XY network of five spins with a mode that reaches two spins

With Pauli matrices X, Y, Z, and no cut-off on the quanta, whose energy is the unit,
H = h + a†a + gV(a + a†), g = 0.5,
h = 0.25(X₁X₂ + Y₁Y₂ + X₁X₄ + Y₁Y₄ + X₂X₃ + Y₂Y₃ + X₂X₅ + Y₂Y₅ + X₃X₄ + Y₃Y₄ + X₄X₅ + Y₄Y₅),
V = Z₁ + Z₄.
Enclose the lowest energy E.

Bounds are rounded outwards (lower ones down, upper ones up). Gaps come from the printed numbers.

h has the lowest level −1.871. With |A|² = A†A, dropping |a + gV|² leaves h − 0.25V² ≥ −2.351, where
V² = 2 + 2Z₁Z₄.
The bound ignores the commutators
C = [h, V] = 0.5i(X₁Y₂ − Y₁X₂ − X₃Y₄ + Y₃X₄ + X₄Y₅ − Y₄X₅),
D = [V, C] = −X₁X₂ − Y₁Y₂ − X₃X₄ − Y₃Y₄ − X₄X₅ − Y₄Y₅,
C†C = 1.5 − 0.5(Z₁Z₂ + Z₃Z₄ − X₃X₅ − Y₃Y₅ + Z₄Z₅) − 0.5(X₁Y₂X₃Y₄ − X₁Y₂Y₃X₄ − Y₁X₂X₃Y₄ + Y₁X₂Y₃X₄ − X₁Y₂X₄Y₅ + X₁Y₂Y₄X₅ + Y₁X₂X₄Y₅ − Y₁X₂Y₄X₅).

Eigenstates have ⟨[H, Va]⟩ = ⟨(C − V)a − gV²⟩ = 0. Adding cg times this and its adjoint turns the square into |a + g(1 − c)V − gcC|², and leaves h − g²[(1 + c²)V² − c(1 − c)D + c²C†C]. Its lowest level, a lower bound on E for any c, is at least −2.279 at c = 0.1, −2.259 at 0.15, −2.252 at 0.2, −2.255 at 0.25 and −2.270 at 0.3 (near the best of eleven values tried, 20 ms in all). For c = 0.2 the operator is
h − 0.26V² + 0.04D − 0.01C†C = −0.535 + 0.21(X₁X₂ + Y₁Y₂ + X₃X₄ + Y₃Y₄ + X₄X₅ + Y₄Y₅) + 0.005(Z₁Z₂ + Z₃Z₄ − X₃X₅ − Y₃Y₅ + Z₄Z₅) + 0.25(X₁X₄ + Y₁Y₄ + X₂X₃ + Y₂Y₃ + X₂X₅ + Y₂Y₅) − 0.52Z₁Z₄ + 0.005(X₁Y₂X₃Y₄ − X₁Y₂Y₃X₄ − Y₁X₂X₃Y₄ + Y₁X₂Y₃X₄ − X₁Y₂X₄Y₅ + X₁Y₂Y₄X₅ + Y₁X₂X₄Y₅ − Y₁X₂Y₄X₅).

The adiabatic bound works with the coordinate q = (a + a†)/2 instead. The zero-point energy of an oscillator of frequency κ gives a†a ≥ (1 − κ²)q² − (1 − κ)/2, and what is left can be minimized at each q. The lowest level of h + qV is concave in q, so it lies above its chords, and its slope is at most 2 in size. At q = 0, ±0.2, …, ±1.2 it is at least −1.871, −1.979, −2.16, −2.406, −2.701, −3.028, −3.377. With κ = 0.3 the worst piece is −1.393 − 1.635q + 0.91q² − 0.35, at q ≈ 0.898, so E ≥ −2.478. A finer and wider grid gives −2.474 at κ = 0.3, and a coherent state at q = 0.75 gives E ≤ −2.060.

Ritz gives −2.046 with 1 quantum, −2.121 with 2, −2.1603 with 4 and −2.1629293 with 8. From below, E ≥ x if every 32×32 pivot Fₙ = h + n − x − (n + 1)g²VFₙ₊₁⁻¹V is positive, where a completed square shows Fₙ ≥ n/2 for large n. With that and Ritz at 17 quanta, E is in [−2.1629305, −2.1629304] (60 ms). Relative to the shift from h's level (≈ 0.292) the gaps are 64% (square), 31% (commutator) and 107% (adiabatic).

uncertified means | h | V² | D | C†C
lowest level at c = 0 | −1.73 | 2.47 | 3.78 | 2.31
at c = 0.2 | −1.69 | 2.62 | 3.58 | 2.30
Ritz state, with ⟨a†a⟩ ≈ 0.43 | −1.59 | 2.65 | 3.08 | 2.69

As g varies, with the lower bounds on the left:
g | square | commutator (c) | adiabatic (κ) | E | coherent state
0.125 | −1.893 | −1.887 (0.25) | −1.932 (0.93) | [−1.882, −1.881] | −1.872
0.25 | −1.965 | −1.938 (0.25) | −2.032 (0.8) | [−1.916, −1.915] | −1.881
0.375 | −2.107 | −2.044 (0.25) | −2.191 (0.55) | [−1.993, −1.992] | −1.907
0.5 | −2.351 | −2.252 (0.2) | −2.474 (0.3) | [−2.163, −2.162] | −2.060
0.75 | −3.291 | −3.199 (0.15) | −3.574 (0.1) | [−3.124, −3.123] | −3.102
1 | −4.889 | −4.838 (0.05) | −5.272 (0.05) | [−4.793, −4.792] | −4.786